Five spins coupled to three boson modes

X and Z are Pauli matrices, a string is a product of them, and a₁, a₂ and a₃ annihilate bosons. Enclose the lowest eigenvalue E₀ of
  (a) H = −Z₂Z₄ + Z₂Z₅ − 3X₁ − X₂ − X₃ − 3X₄ − 3X₅ + 4a₁†a₁ + (a₁ + a₁†)(Z₁ + 2Z₂ + 2Z₅) + a₂†a₂ + (a₂ + a₂†)(−Z₂ − Z₄ + 2Z₅) + 2a₃†a₃ + (a₃ + a₃†)(Z₃ + Z₅)
  (b) H = −Z₂Z₄ − 2Z₂Z₅ − 4X₁ − 4X₂ − 4X₃ − 2X₄ − X₅ + 4a₁†a₁ + (a₁ + a₁†)(Z₁ + Z₂ + 2Z₅) + a₂†a₂ + (a₂ + a₂†)(−Z₂ − Z₄ − Z₅) + a₃†a₃ + (a₃ + a₃†)(Z₃ + Z₅)
  (c) H = Z₂Z₄ − 2Z₂Z₅ − X₁ − 4X₂ − 2X₃ − 2X₄ − 4X₅ + 4a₁†a₁ + (a₁ + a₁†)(2Z₁ + 2Z₂ + 2Z₅) + a₂†a₂ + (a₂ + a₂†)(Z₂ − Z₄ + Z₅) + a₃†a₃ + (a₃ + a₃†)(−Z₃ + Z₅)

Bounds are rounded outwards (lower ones down, upper ones up). Percentages come from the rounded numbers as printed.

(a) A mode of frequency ω that couples to a spin operator Q has ωa†a + (a + a†)Q = ω(a + Q/ω)†(a + Q/ω) − Q²/ω. The first term is nonnegative, and is dropped. Here Q²/ω is
  (Z₁ + 2Z₂ + 2Z₅)²/4 = 9/4 + Z₁Z₂ + Z₁Z₅ + 2Z₂Z₅, for a₁
  (−Z₂ − Z₄ + 2Z₅)²/1 = 6 + 2Z₂Z₄ − 4Z₂Z₅ − 4Z₄Z₅, for a₂
  (Z₃ + Z₅)²/2 = 1 + Z₃Z₅, for a₃
so H ≥ −37/4 + K, with K = −3Z₂Z₄ + 3Z₂Z₅ − 3X₁ − X₂ − X₃ − 3X₄ − 3X₅ − Z₁Z₂ − Z₁Z₅ + 4Z₄Z₅ − Z₃Z₅. On any set of mutually anticommuting strings P, Σ⟨P⟩² ≤ 1, because the operator Σ⟨P⟩P has the mean Σ⟨P⟩² and squares to that same number. These inequalities can be added with weights. The weighted sets
  1 × {X₁, Z₁Z₂}
  1 × {Z₂Z₄, X₂}
  1 × {Z₂Z₄, X₄}
  1 × {X₁, Z₁Z₅}
  2 × {Z₂Z₅, X₅}
  1 × {X₃, Z₃Z₅}
  2 × {X₄, Z₄Z₅}
  1 × {X₅, Z₄Z₅}
add up to 2⟨Z₂Z₄⟩² + 2⟨Z₂Z₅⟩² + 2⟨X₁⟩² + ⟨X₂⟩² + ⟨X₃⟩² + 3⟨X₄⟩² + 3⟨X₅⟩² + ⟨Z₁Z₂⟩² + ⟨Z₁Z₅⟩² + 3⟨Z₄Z₅⟩² + ⟨Z₃Z₅⟩² ≤ 10. By Cauchy–Schwarz, with each squared coupling divided by its coefficient in that sum,
  ⟨K⟩² ≤ 10·(9/2 + 9/2 + 9/2 + 1 + 1 + 9/3 + 9/3 + 1 + 1 + 16/3 + 1) = 895/3,
so E₀ ≥ −26.5224.

For an upper bound, give the spins (⟨Z⟩, ⟨X⟩) = (0, 1), (1, 0), (−0.8, 0.6), (0.96, 0.28), (−0.96, 0.28), so that ⟨Q⟩ is 0.08 for a₁, −3.88 for a₂ and −1.76 for a₃. A coherent state with a = −⟨Q⟩/ω adds −⟨Q⟩²/ω, and ⟨H⟩ = −0.96 − 0.96 − 3 − 0.6 − 3·0.28 − 3·0.28 − 0.25·0.0064 − 15.0544 − 0.5·3.0976 = −23.8048.

Hence −26.5224 ≤ E₀ ≤ −23.8048, a gap of 11% of the trial energy's depth below the mean over all spin states with no bosons (at 0).

(b) Here Q²/ω is
  (Z₁ + Z₂ + 2Z₅)²/4 = 3/2 + (1/2)Z₁Z₂ + Z₁Z₅ + Z₂Z₅, for a₁
  (−Z₂ − Z₄ − Z₅)²/1 = 3 + 2Z₂Z₄ + 2Z₂Z₅ + 2Z₄Z₅, for a₂
  (Z₃ + Z₅)²/1 = 2 + 2Z₃Z₅, for a₃
so H ≥ −13/2 + K, with K = −3Z₂Z₄ − 5Z₂Z₅ − 4X₁ − 4X₂ − 4X₃ − 2X₄ − X₅ − (1/2)Z₁Z₂ − Z₁Z₅ − 2Z₄Z₅ − 2Z₃Z₅. The weighted sets
  2 × {X₁, Z₁Z₂}
  3 × {Z₂Z₄, X₂}
  1 × {Z₂Z₄, X₄}
  3 × {X₁, Z₁Z₅}
  5 × {Z₂Z₅, X₂}
  2 × {Z₂Z₅, X₅}
  5 × {X₃, Z₃Z₅}
  3 × {X₄, Z₄Z₅}
add up to 4⟨Z₂Z₄⟩² + 7⟨Z₂Z₅⟩² + 5⟨X₁⟩² + 8⟨X₂⟩² + 5⟨X₃⟩² + 4⟨X₄⟩² + 2⟨X₅⟩² + 2⟨Z₁Z₂⟩² + 3⟨Z₁Z₅⟩² + 3⟨Z₄Z₅⟩² + 5⟨Z₃Z₅⟩² ≤ 24. By Cauchy–Schwarz,
  ⟨K⟩² ≤ 24·(9/4 + 25/7 + 16/5 + 16/8 + 16/5 + 4/4 + 1/2 + (1/4)/2 + 1/3 + 4/3 + 4/5) = 15383/35,
so E₀ ≥ −27.4646.

For an upper bound, give the spins (⟨Z⟩, ⟨X⟩) = (0.28, 0.96), (0.96, 0.28), (0.6, 0.8), (0.96, 0.28), (1, 0), so that ⟨Q⟩ is 3.24 for a₁, −2.92 for a₂ and 1.6 for a₃. Then ⟨H⟩ = −0.96·0.96 − 2·0.96 − 4·0.96 − 4·0.28 − 4·0.8 − 2·0.28 − 0.25·10.4976 − 8.5264 − 2.56 = −25.2724.

Hence −27.4646 ≤ E₀ ≤ −25.2724, a gap of 8.7% of the trial energy's depth below the mean over all spin states with no bosons (at 0).

(c) Here Q²/ω is
  (2Z₁ + 2Z₂ + 2Z₅)²/4 = 3 + 2Z₁Z₂ + 2Z₁Z₅ + 2Z₂Z₅, for a₁
  (Z₂ − Z₄ + Z₅)²/1 = 3 − 2Z₂Z₄ + 2Z₂Z₅ − 2Z₄Z₅, for a₂
  (−Z₃ + Z₅)²/1 = 2 − 2Z₃Z₅, for a₃
so H ≥ −8 + K, with K = 3Z₂Z₄ − 6Z₂Z₅ − X₁ − 4X₂ − 2X₃ − 2X₄ − 4X₅ − 2Z₁Z₂ − 2Z₁Z₅ + 2Z₄Z₅ + 2Z₃Z₅. The weighted sets
  2 × {X₁, Z₁Z₂}
  1 × {X₂, Z₁Z₂}
  3 × {Z₂Z₄, X₂}
  1 × {Z₂Z₄, X₄}
  3 × {X₅, Z₁Z₅}
  4 × {Z₂Z₅, X₂}
  5 × {Z₂Z₅, X₅}
  3 × {X₃, Z₃Z₅}
  3 × {X₄, Z₄Z₅}
add up to 4⟨Z₂Z₄⟩² + 9⟨Z₂Z₅⟩² + 2⟨X₁⟩² + 8⟨X₂⟩² + 3⟨X₃⟩² + 4⟨X₄⟩² + 8⟨X₅⟩² + 3⟨Z₁Z₂⟩² + 3⟨Z₁Z₅⟩² + 3⟨Z₄Z₅⟩² + 3⟨Z₃Z₅⟩² ≤ 25. By Cauchy–Schwarz,
  ⟨K⟩² ≤ 25·(9/4 + 36/9 + 1/2 + 16/8 + 4/3 + 4/4 + 16/8 + 4/3 + 4/3 + 4/3 + 4/3) = 5525/12,
so E₀ ≥ −29.4574.

For an upper bound, give the spins (⟨Z⟩, ⟨X⟩) = (−0.96, 0.28), (−0.96, 0.28), (0.8, 0.6), (0.96, 0.28), (−0.96, 0.28), so that ⟨Q⟩ is −5.76 for a₁, −2.88 for a₂ and −1.76 for a₃. Then ⟨H⟩ = (−0.96)·0.96 − 2·(−0.96)·(−0.96) − 0.28 − 4·0.28 − 2·0.6 − 2·0.28 − 4·0.28 − 0.25·33.1776 − 8.2944 − 3.0976 = −26.7312.

Hence −29.4574 ≤ E₀ ≤ −26.7312, a gap of 10% of the trial energy's depth below the mean over all spin states with no bosons (at 0).